Building a superpotential for the Hulthén potential, one function at a time

In the continuum in three dimensions, H = −½∇² + V(r) in atomic units, with V(r) = −0.05/(e^(0.05r) − 1). Bound the lowest level E with ℓ = 1 and with ℓ = 2 by factorizing H. Errors are relative to the binding energy.

Bounds are rounded outwards (lower ones down, upper ones up). Errors come from the printed numbers, unless stated otherwise; those marked "under" are worst cases, rounded up.

For ℓ = 1 and any φ(r), let A = d/dr − 2/r + φ. On reduced radial functions H = ½A†A + L, where L = V + ½(φ′ + 4φ/r − φ²), so E ≥ inf L (Barta), as A†A ≥ 0. If the solution of Au = 0 has a finite norm and energy, it gives the upper bound ⟨L⟩. Maximizing inf L is a convex problem. Of 27 candidate terms, each step adds the one that does best and can be rounded and proved in interval arithmetic, with near ties going to the shorter formula. A few of the others, picked by rank, are compared with it, using unrounded and uncertified optima. The tables give each step's bounds, L at a few radii, and the time to round and prove the lower bound. Errors are measured from the middle of the node count's interval.

1. Alone, 1/(20 + r) leaves an error of 11%. Using e^(−0.05r) instead would make it 1.2 times as large, and using a constant instead would make it 2.3 times as large. With φ = 12/(20 + r), L = −0.05/(e^(0.05r) − 1) + 24/(r(20 + r)) − 78/(20 + r)² ≥ −0.112, tightest at r ≈ 3.9. Here u = r² (20 + r)⁻¹².
2. Adding r/(400 + r²) removes 97% of the error. That gain would be 99.7% as large with r e^(−0.0025r²), 74% with e^(−0.2r) and under 1% with 1/r. With φ = 10.2/(20 + r) + 7.67r/(400 + r²), L = −0.05/(e^(0.05r) − 1) + 20.4/(r(20 + r)) + 19.175/(400 + r²) − 57.12/(20 + r)² − 78.234r/((20 + r)(400 + r²)) − 37.08445r²/(400 + r²)² ≥ −0.10135, tightest at r ≈ 2.9 and 8.6. Here u = r² (20 + r)^(−10.2) (400 + r²)^(−3.835).
3. Adding a constant removes 85% of the error. That gain would be 78% as large with r/(1 + r²), 72% with r e^(−r) and under 1% with 1/r. With φ = 1.04/(20 + r) + 0.59r/(400 + r²) + 0.44947, L = 0.89894/r − 0.10101164045 − 0.05/(e^(0.05r) − 1) + 2.08/(r(20 + r)) − 0.4674488/(20 + r) + 1.475/(400 + r²) − 0.2651873r/(400 + r²) − 1.0608/(20 + r)² − 0.6136r/((20 + r)(400 + r²)) − 0.76405r²/(400 + r²)² ≥ −0.10109, tightest at r ≈ 3.4 and 11.
4. Adding r/(25 + r²) removes 94% of the error. That gain would be 94% as large with r e^(−0.04r²). With φ = 1.014/(20 + r) + 0.578r/(400 + r²) + 0.4495 + 0.01048r/(25 + r²), φ′ = −1.014/(20 + r)² − 0.578(20 + r)(r − 20)/(400 + r²)² − 0.01048(5 + r)(r − 5)/(25 + r²)² and L ≥ −0.1010452, tightest at r ≈ 1.9, 4.3 and 7.8.

A validated node count gives −0.101042453 < E < −0.101042451.
step | lower | error | upper | error | L(1) | L(2.8) | L(4.7) | L(7.3) | L(10) | time
1 | −0.112 | 11% | −0.0996 | 1.4% | −0.009 | −0.107 | −0.110 | −0.098 | −0.084 | 10 ms
2 | −0.10135 | 0.30% | −0.1010407 | 0.0017% | −0.09501 | −0.10135 | −0.10108 | −0.10125 | −0.10118 | 30 ms
3 | −0.10109 | 0.047% | −0.101042424 | 0.000028% | −0.09996 | −0.101074 | −0.101068 | −0.101059 | −0.101088 | 70 ms
4 | −0.1010452 | 0.0027% | −0.1010424496 | under 4×10⁻⁶% | −0.1010096 | −0.1010439 | −0.1010450 | −0.1010447 | −0.1010352 | 0.1 s

Refitting without one term multiplies the final unrounded error by 9300 (1/(20 + r)), 190 (r/(400 + r²)), 45 (a constant) and 18 (r/(25 + r²)). At step 4 the dual optimum (uncertified), the lowest-energy distribution that these terms can't rule out, puts probabilities 0.157, 0.525 and 0.318 at r ≈ 1.87, 4.22 and 7.84. Its ⟨r⟩ ≈ 5.00 and ⟨V⟩ ≈ −0.225 compare with the true 5.03 and −0.225.

For ℓ = 2, L = V + ½(φ′ + 6φ/r − φ²).

1. Alone, 1/(50 + r) leaves an error of 8.1%. Using e^(−0.02r) instead would make it 1.2 times as large, and using 1/√r instead would make it 4.0 times as large. With φ = 19/(50 + r), L = −0.05/(e^(0.05r) − 1) + 57/(r(50 + r)) − 190/(50 + r)² ≥ −0.0354, tightest at r ≈ 8.3. Here u = r³ (50 + r)⁻¹⁹.
2. Adding r e^(−0.02r) removes 99% of the error. That gain would be 98% as large with r e^(−0.0004r²). With φ = 16.67/(50 + r) + 0.00598r e^(−0.02r), L = −0.05/(e^(0.05r) − 1) + 0.02093e^(−0.02r) − 0.0000598r e^(−0.02r) − 0.0000178802r²e^(−0.04r) + 50.01/(r(50 + r)) − 0.0996866r e^(−0.02r)/(50 + r) − 147.27945/(50 + r)² ≥ −0.032791, tightest at r ≈ 10. Here u = r³ (50 + r)^(−16.67) exp(14.95e^(−0.02r) + 0.299r e^(−0.02r)).
3. Adding a constant removes 88% of the error. That gain would be 96% as large with r e^(−0.0025r²). With φ = 8.3/(50 + r) + 0.00256r e^(−0.02r) + 0.167766, L = 0.503298/r − 0.014072715378 − 0.05/(e^(0.05r) − 1) + 0.00896e^(−0.02r) − 0.00045508096r e^(−0.02r) − 0.0000032768r²e^(−0.04r) + 24.9/(r(50 + r)) − 1.3924578/(50 + r) − 0.021248r e^(−0.02r)/(50 + r) − 38.595/(50 + r)² ≥ −0.0327576, tightest at r ≈ 6.8 and 15.

A validated node count gives −0.0327531843 < E < −0.0327531842.
step | lower | error | upper | error | L(3) | L(6.6) | L(10) | L(15) | L(20) | time
1 | −0.0354 | 8.1% | −0.03241 | 1.0% | −0.0181 | −0.0346 | −0.0349 | −0.0313 | −0.0272 | 10 ms
2 | −0.032791 | 0.12% | −0.03275272 | 0.0014% | −0.032776 | −0.032776 | −0.032791 | −0.032739 | −0.032512 | 40 ms
3 | −0.0327576 | 0.013% | −0.0327531795 | 0.000015% | −0.0326800 | −0.0327574 | −0.0327552 | −0.0327575 | −0.0327430 | 60 ms

At step 2 the dual optimum (uncertified), the lowest-energy distribution that these terms can't rule out, puts probabilities 0.0313 and 0.9687 at r ≈ 1.679 and 10.75. Its ⟨r⟩ ≈ 10.5 and ⟨V⟩ ≈ −0.0859 compare with the true 10.7 and −0.0861.

These factorizations alone put the excitation energy between 0.0682848 and 0.0682921.